A ring of 22 squares around 1/6 of a flux quantum

· A · B C ·
· D E F G H
I J ○ ○ K L
M N ○ O P ·
Q R S T U V

A flux f = 1/6 threads the hole ○, and the lettered unit squares are field-free, with Neumann walls. Bound the lowest eigenvalue λ₁ of the continuum magnetic Laplacian.

Bounds, including those on the difference between two levels, are rounded outwards (lower ones down, upper ones up). Gaps and that difference come from the printed bounds.

For an upper bound, let ψ have constant modulus, and let its phase change only across the strips from the hole to the outside: E and S of length 1; BF, IJ, KL, MN, OP and OT of length 2. They cross at right angles in O, and add like resistors, to Σ1/length = 5, so λ₁ ≤ (π/3)²/(22×5) ≤ 0.00997.

From below, split ψ into its means on the squares and a remainder, which costs at least π². That gives 1/λ₁ ≤ 1/a + 1/π², where a is the lowest level of the squares' graph Laplacian, with the phase π/3 on RS. Less 0.00505, that matrix has these Gaussian pivots:

square | neighbours | diagonal | pivot
A | D | 0.99495 | 0.995
B | C F | 1.99495 | 1.995
C | B G | 1.99495 | 1.494
D | A E J | 2.99495 | 1.990
E | D F | 1.99495 | 1.492
F | B E G | 2.99495 | 1.655
G | C F H K | 3.99495 | 2.248
H | G L | 1.99495 | 1.550
I | J M | 1.99495 | 1.995
J | D I N | 2.99495 | 1.711
K | G L P | 2.99495 | 2.408
L | H K | 1.99495 | 0.651
M | I N Q | 2.99495 | 2.343
N | J M R | 2.99495 | 1.670
O | P T | 1.99495 | 1.995
P | K O U | 2.99495 | 1.620
Q | M R | 1.99495 | 1.380
R | N Q S | 2.99495 | 1.097
S | R T | 1.99495 | 1.083
T | O S U | 2.99495 | 1.369
U | P T V | 2.99495 | 1.005
V | U | 0.99495 | 4.0×10⁻⁵

All 22 are positive, so a > 0.00505 and λ₁ ≥ 0.00504. On Crouzeix–Raviart triangles of diameter h:

h | edges | Liu's bound | linear Ritz | gap/Ritz | time
1 | 149 | 0.00555 | 0.00712 | 22% | 20 ms
1/2 | 562 | 0.00595 | 0.00659 | 9.7% | 40 ms
1/4 | 2180 | 0.00612 | 0.00639 | 4.2% | 60 ms
1/8 | 8584 | 0.00620 | 0.00631 | 1.7% | 0.3 s

Given Liu's bound on a higher level, Lehmann–Goerisch with quartic elements encloses two.

f | graph bound | given | λ₁ | λ₂ | strips' bound
1/12 | 0.00125 | λ₃ ≥ 0.246 | 0.001566 to 0.001567 | 0.1638 to 0.1639 | π²/3960 ≤ 0.00250
1/6 | 0.00504 | λ₃ ≥ 0.269 | 0.006250 to 0.006251 | 0.1420 to 0.1421 | π²/990 ≤ 0.00997
1/4 | 0.0112 | λ₃ ≥ 0.294 | 0.01400 to 0.01401 | 0.1183 to 0.1184 | π²/440 ≤ 0.0225
1/3 | 0.0198 | λ₃ ≥ 0.316 | 0.02471 to 0.02472 | 0.09554 to 0.09555 | 2π²/495 ≤ 0.0399
5/12 | 0.0307 | λ₃ ≥ 0.333 | 0.03816 to 0.03818 | 0.07459 to 0.07460 | 5π²/792 ≤ 0.0624
1/2 | 0.0413 | λ₃ ≥ 0.339 | 0.05086 to 0.05087 | 0.05936 to 0.05937 | π²/110 ≤ 0.0898

At f = 1/2 they avoid crossing by 0.00849 to 0.00851, and the lower quartic state has these probabilities, in percent and uncertified:

   ·  2.1    ·  7.4  8.3    ·
   ·  1.6  3.7  6.6  8.3  9.0
 0.1  0.4    ○    ○  8.2  8.9
<0.1 <0.1    ○  6.1  7.3    ·
 0.1  0.4  2.1  5.0  6.8  7.6